Moment hierarchy for the spin-1/2 Heisenberg model on the rhombus-decorated trellis lattice, J = (1, 1, 1)

Spins 1/2 sit on the infinite trellis lattice with every bond replaced by two paths of two bonds. Its 2D cell has twelve sites (A1, A2, B1 to B4, C1 to C4, D1, D2), and B1(1,0) is B1 shifted by (1,0) cells. Each cell's 20 bonds form three symmetry classes:
class 1, J₁ = 1: A1–B1, A1–B1(1,0), A1–B2, A1–B2(−1,0), A2–B3, A2–B3(1,0), A2–B4, A2–B4(1,0) (making one-dimensional strands)
class 2, J₂ = 1: A1–C1, A1–C2, A1–C3, A1–C4(1,0), A2–C1(−1,0), A2–C2, A2–C3, A2–C4 (making one-dimensional strands)
class 3, J₃ = 1: A1–D1(0,1), A1–D2(0,1), A2–D1, A2–D2 (making squares)
H = Σ J Sᵢ·Sⱼ counts each bond once, with ħ = 1. Bound the ground-state energy per site, e.

Bounds and proved ranges are rounded outwards (lower ends down, upper ends up), and a tiny safety margin can shift even round values. Gaps and percentages come from the printed numbers.

Let c₁, c₂, c₃ be the means of ⟨S·S⟩ over each class. Then e = (2/3)c₁ + (2/3)c₂ + (1/3)c₃. Squares give a first bound. Their four-spin terms cancel by S×S = iS, and an unbonded pair is given its extreme S·S.
Let S be A1's spin, and L₁ the sum over B1, B1(1,0), B2, B2(−1,0), L₂ the sum over C1, C2, C3, C4(1,0) and L₃ the sum over D1(0,1), D2(0,1). For U = −6S − 0.5 L₁ − 0.5 L₂ − 0.5 L₃ + iS×(L₁ + L₂ + L₃) and V = 3 + S·(L₁ + L₂ + L₃),
  0 ≤ U†·U + V² = 36 + 22S·L₁ + 22S·L₂ + 22S·L₃ + L₁² + 2L₁·L₂ + 2L₁·L₃ + L₂² + 2L₂·L₃ + L₃².
On average S·L₁ = 4c₁, S·L₂ = 4c₂, S·L₃ = 2c₃, L₁² ≤ 6, L₁·L₂ ≤ 4, L₁·L₃ ≤ 2, L₂² ≤ 6, L₂·L₃ ≤ 2 and L₃² ≤ 2, so 88c₁ + 88c₂ + 44c₃ ≥ −66.
Multiplying by 0.007576 gives e ≥ −0.50002 + R, with the remainder R = −0.00003 c₁ − 0.00003 c₂ − 0.00002 c₃ (rounded away from zero). Since c₁ ≤ 1/4, c₂ ≤ 1/4 and c₃ ≤ 1/4, R ≥ −0.00002. So e ≥ −0.5001.

Any state bounds e from above. These repeat a unit along the given cell vectors, perhaps with commuting or disjoint gates on top, so that interval arithmetic can evaluate them on the infinite lattice.
optimized unit | repeated by | e ≤
twelve unentangled spins | (1,0) (0,1) | −0.4166
twelve spins with 20 commuting gates exp(−iθSᶻSᶻ), one a bond, in local axes | (1,0) (0,1) | −0.4918
two 12-site clusters | (1,0) (1,−2) | −0.4644
two 12-site clusters joined by four 4-site gates | (1,0) (1,−2) | −0.4866

The matrix ⟨P†Q⟩ over any list of operators is positive semidefinite in every state. A ground state averaged over symmetries keeps its energy, so entries can be equated under translations and 8 point operations, and many vanish or coincide by spin symmetries and time reversal. Optimizing over the remaining entries, or moments, is a semidefinite program, whose dual certificate is verified in interval arithmetic. Lists are centred on A1, B1, C1 and D1, with 1 included, and reach is the sum of an operator's sites' distances from the centre, in bonds. For example, with A1, B1, C1 as sites 0 to 2, the matrix's real part, summed over components, includes
P \ Q | S₀ | S₁ | S₂ | iS₀×S₁ | iS₀×S₂
S₀ | 3/4 | c₁ | c₂ | −c₁ | −c₂
S₁ | c₁ | 3/4 | ⟨S₁·S₂⟩ | c₁ | 0
S₂ | c₂ | ⟨S₁·S₂⟩ | 3/4 | 0 | c₂
iS₀×S₁ | −c₁ | c₁ | 0 | 3/8 − (1/2)c₁ | (1/2)⟨S₁·S₂⟩
iS₀×S₂ | −c₂ | 0 | c₂ | (1/2)⟨S₁·S₂⟩ | 3/8 − (1/2)c₂

rung | operators added (how many at each centre) | moments | e ≥ | relative gap to −0.4918 | uncertified c₁, c₂, c₃ | seconds
1 | Sᵢ to reach 1 (11+3+3+3) | 21 | −1.2501 | 154% | −0.750, −0.750, −0.750 | <0.1
2 | Sᵢ to reach 2 (16+20+20+20) | 74 | −1.2501 | 154% | −0.750, −0.750, −0.750 | <0.1
3 | Sᵢ·Sⱼ on bonds to reach 1 (10+2+2+2) | 74 | −0.7646 | 55% | −0.459, −0.459, −0.459 | <0.1
4 | Sᵢ×Sⱼ on bonds to reach 3 (20+20+20+20) | 240 | −0.5625 | 14% | −0.338, −0.337, −0.338 | <0.1
5 | rank-2 SᵢSⱼ on bonds to reach 1 (10+2+2+2) | 240 | −0.5625 | 14% | −0.338, −0.337, −0.338 | <0.1
6 | products of spins two steps apart to reach 2 (150+54+54+54) | 1146 | −0.4966 | 0.98% | −0.298, −0.298, −0.298 | 0.7
7 | three-spin products to reach 2 (180+4+4+4) | 1146 | −0.4965 | 0.96% | −0.298, −0.298, −0.298 | 1
8 | Sᵢ to reach 3 (50+27+26+28); Sᵢ·Sⱼ on bonds to reach 3 (20+20+20+20); Sᵢ×Sⱼ on bonds to reach 5 (60+36+36+36); rank-2 SᵢSⱼ on bonds to reach 3 (20+20+20+20); three-spin products to reach 4 (240+80+80+80) | 4463 | −0.4953 | 0.71% | −0.297, −0.297, −0.297 | 29
Rank 2 is the symmetric traceless part of the tensor product, and pairs two steps apart get all three products. Three-spin products live on connected triples, as Sᵢ(Sⱼ·Sₖ) and Sᵢ·(Sⱼ×Sₖ). The levels of a six-arm star require 4c₁ + 2c₃ ≥ −2, but rungs 1, 2, 3, 4 and 5 have −4.500, −4.500, −2.754, −2.028 and −2.028. Rung 6 has −1.788.

Starting from rung 7's −0.4965, each group of operators is either dropped or extended by one shell, and the extensions' gains were used to choose rung 8:
operators | e ≥ if dropped | next reach (how many) | moments | e ≥ if extended
Sᵢ | −0.5001 | 3 (50+27+26+28) | 2036 | −0.4963
Sᵢ·Sⱼ on bonds | −0.4965 | 3 (20+20+20+20) | 1433 | −0.4965
Sᵢ×Sⱼ on bonds | −0.5001 | 5 (60+36+36+36) | 2289 | −0.4961
rank-2 SᵢSⱼ on bonds | −0.4965 | 3 (20+20+20+20) | 1433 | −0.4965
products of spins two steps apart | −0.4993 | not run | – | –
three-spin products | −0.4966 | 3 (220+76+76+76) | 1433 | −0.4955
Of the extensions that were run, that of three-spin products gains most, 0.001 or 21% of that rung's gap. Adding Sᵢ·Sⱼ on bonds gained 0.4855 at first, but none of that is lost by dropping them now.

Rung 8 raises the −0.5001 worked out above to −0.4953, with a separate certificate that isn't printed. So −0.4953 ≤ e ≤ −0.4918, which is 0.0752 to 0.0787 below the unentangled state's −0.4166. Quantum Monte Carlo on 864 sites at temperature 1/40 gives an uncertified −0.4943 ± 0.0001, 29% of the way from the lower bound to the upper. Minimizing and maximizing a mean under rung 7 and e ≤ −0.4918 bounds it too.
symmetry-averaged mean | rung 8, uncertified | best trial state | proved range
c₁ | −0.297 | −0.295 | −0.324 to −0.266
c₂ | −0.297 | −0.295 | −0.324 to −0.266
c₃ | −0.297 | −0.295 | −0.342 to −0.249
S·S on A1–A2 (2 steps) | 0.194 | not run | 0.130 to 0.233
S·S on A1–A1(1,0) (2 steps) | 0.194 | not run | 0.131 to 0.234
S·S on A1–C4 (3 steps) | −0.208 | not run | −0.270 to −0.143
S·S on A1–B3(1,0) (3 steps) | −0.208 | not run | not run
S·S on A1–A2(1,1) (4 steps) | 0.181 | not run | not run

At other values of J₂, rung 7 and a state with commuting gates, its repeating unit and angles chosen afresh for each row, give these bounds, beside the rung's uncertified means:
J₂ | e ≥ | e ≤ | relative gap | c₁ | c₂ | c₃ | S·S on A1–A2
0.25 | −0.3629 | −0.3565 | 1.8% | −0.33 | −0.22 | −0.33 | 0.16
0.5 | −0.4032 | −0.3982 | 1.3% | −0.32 | −0.26 | −0.32 | 0.18
0.75 | −0.4482 | −0.4437 | 1.0% | −0.31 | −0.28 | −0.31 | 0.19
1.25 | −0.5473 | −0.5419 | 1.0% | −0.29 | −0.31 | −0.29 | 0.20
1.5 | −0.5998 | −0.5933 | 1.1% | −0.28 | −0.32 | −0.28 | 0.20
2 | −0.7087 | −0.6993 | 1.3% | −0.26 | −0.33 | −0.26 | 0.21